The first electron miniband of a GaAs/AlGaAs superlattice with eight layers in 37.5 nm

At zero in-plane momentum, an electron's envelope u(z) has H = −(d/dz) p (d/dz) + V, with p = (38.1/m) meV nm² for a relative mass m. These model layers repeat without end:

layer | material | d (nm) | V (meV) | m
1 | Al0.4Ga0.6As | 3 | 330 | 0.1
2 | GaAs | 6 | 0 | 0.067
3 | Al0.2Ga0.8As | 2.5 | 165 | 0.084
4 | GaAs | 6 | 0 | 0.067
5 | Al0.4Ga0.6As | 2 | 330 | 0.1
6 | GaAs | 8 | 0 | 0.067
7 | Al0.4Ga0.6As | 2 | 330 | 0.1
8 | GaAs | 8 | 0 | 0.067

Enclose miniband 1 for all Bloch vectors, in meV.

All bounds are rounded outwards (lower ones down, upper ones up). Widths, gaps and percentages come from the printed bounds.

A free (Neumann) cut lets u jump, so it can only lower the levels. A hard (Dirichlet) one forces u = 0, and can only raise them. Neither leaves any dependence on the Bloch vector. Cutting all eight interfaces leaves boxes with levels V + p(jπ/d)², from j = 0 if free and j = 1 if hard. Here p ≈ 381, 569, 453.6, 569, 381, 569, 381, 569 and pπ²/d² ≈ 418, 156, 716, 156, 940, 87.7, 940, 87.7. Rounded outwards, the free levels start 0, 0 and the hard ones 88, 88.

Cutting through the middles of layers 1, 3, 5 and 7 leaves four wells.

between layers | lowest free levels ≥ | lowest hard levels ≤
1 and 3 | 46.81 | 73.91
3 and 5 | 44.03 | 78.26
5 and 7 | 36.92, 150.72 | 52.68
7 and 1 | 39.06 | 50.26, 203.14

Sorted, these put miniband 1 in [36.92, 50.26] and miniband 2 above 39.06, which doesn't separate them.

Each level is certified by a count. A layer's solution with end values u and w gives ⟨H − E⟩ = a(u² + w²) − 2buw, where q = √(|E − V|/p), a = pq cot qd and b = pq/sin qd (hyperbolic if E < V). Adding these forms gives an exact Schur complement, a cyclic matrix in which neighbouring interfaces couple by −b (the last by +b if u is antiperiodic). So the levels below E number Σ ⌊qd/π⌋, over layers with E > V, plus that matrix's negative pivots (Wittrick–Williams).

By Floquet theory the bottom of miniband 1 is the first periodic level. At E = 39.48, with p and q unrounded in the later columns:

layer | E − V | q | qd | a | b
1 | −290.52 | 0.8732 | 2.620 | 336.246 | 48.717
2 | 39.48 | 0.2635 | 1.581 | −1.520 | 149.843
3 | −125.52 | 0.5261 | 1.315 | 275.662 | 138.047
4 | 39.48 | 0.2635 | 1.581 | −1.520 | 149.843
5 | −290.52 | 0.8732 | 1.746 | 353.569 | 119.680
6 | 39.48 | 0.2635 | 2.108 | −89.230 | 174.392
7 | −290.52 | 0.8732 | 1.746 | 353.569 | 119.680
8 | 39.48 | 0.2635 | 2.108 | −89.230 | 174.392

From the interface before layer 1, the diagonal is 247.016, 334.726, 274.142, 274.142, 352.049, 264.339, 264.339, 264.339 and the corner entry −174.392. These rounded entries have pivots 247, 325, 205, 181, 228, 202, 113, 0.44, of the same signs as the exact ones, so the count is 0 + 0 = 0 and the bottom is above 39.48.

The top of miniband 1 is the first antiperiodic level. At E = 39.88:

layer | E − V | q | qd | a | b
1 | −290.12 | 0.8726 | 2.618 | 336.027 | 48.772
2 | 39.88 | 0.2648 | 1.589 | −2.731 | 150.617
3 | −125.12 | 0.5252 | 1.313 | 275.390 | 138.162
4 | 39.88 | 0.2648 | 1.589 | −2.731 | 150.617
5 | −290.12 | 0.8726 | 1.745 | 353.378 | 119.750
6 | 39.88 | 0.2648 | 2.119 | −91.868 | 176.402
7 | −290.12 | 0.8726 | 1.745 | 353.378 | 119.750
8 | 39.88 | 0.2648 | 2.119 | −91.868 | 176.402

From the interface before layer 1, the diagonal is 244.159, 333.296, 272.659, 272.659, 350.647, 261.510, 261.510, 261.510 and the corner entry 176.402. These rounded entries have pivots 244, 324, 203, 178, 223, 197, 104, −0.21, of the same signs as the exact ones, so the count is 0 + 1 = 1 and the top is below 39.88.

Bisecting on the same count gives the levels for each choice of cut:

cut at | bottom ≥ | top ≤ | excess over the last row's width | time
every interface | 0 | 88 | 2.3×10⁴% | –
every barrier | 36.92 | 50.26 | 3338% | 0.3 s
middle of layer 1 only | 39.12 | 40.23 | 186% | 0.1 s on average
middle of layer 2 only | 39.217 | 39.884 | 72% | –
middle of layer 3 only | 39.369 | 40.001 | 63% | –
middle of layer 4 only | 39.461 | 40.312 | 119% | –
middle of layer 5 only | 38.16 | 41.58 | 781% | –
middle of layer 6 only | 38.83 | 43.78 | 1176% | –
middle of layer 7 only | 39.18 | 44.78 | 1343% | –
middle of layer 8 only | 38.33 | 42.23 | 905% | –
no cut | 39.488 | 39.876 | – | 87 ms

The free cut in layer 5 loses about 1.3 at the bottom. Adding γu² just after it and subtracting γu² just before it changes nothing in the uncut crystal, but makes the bound 39.032 at γ = 66, 39.487 at γ = 130 and 14.791 at γ = 260 meV nm. These γ are chosen from the uncut crystal's edge state, as about half, once and twice its p(du/dz)/u ≈ 132 there.

With no cut, the bottom is also at most 39.489 and the top at least 39.875, so the width lies in [0.386, 0.388]. Miniband 2 starts in [45.390, 45.391], so the gap above lies in [5.514, 5.516].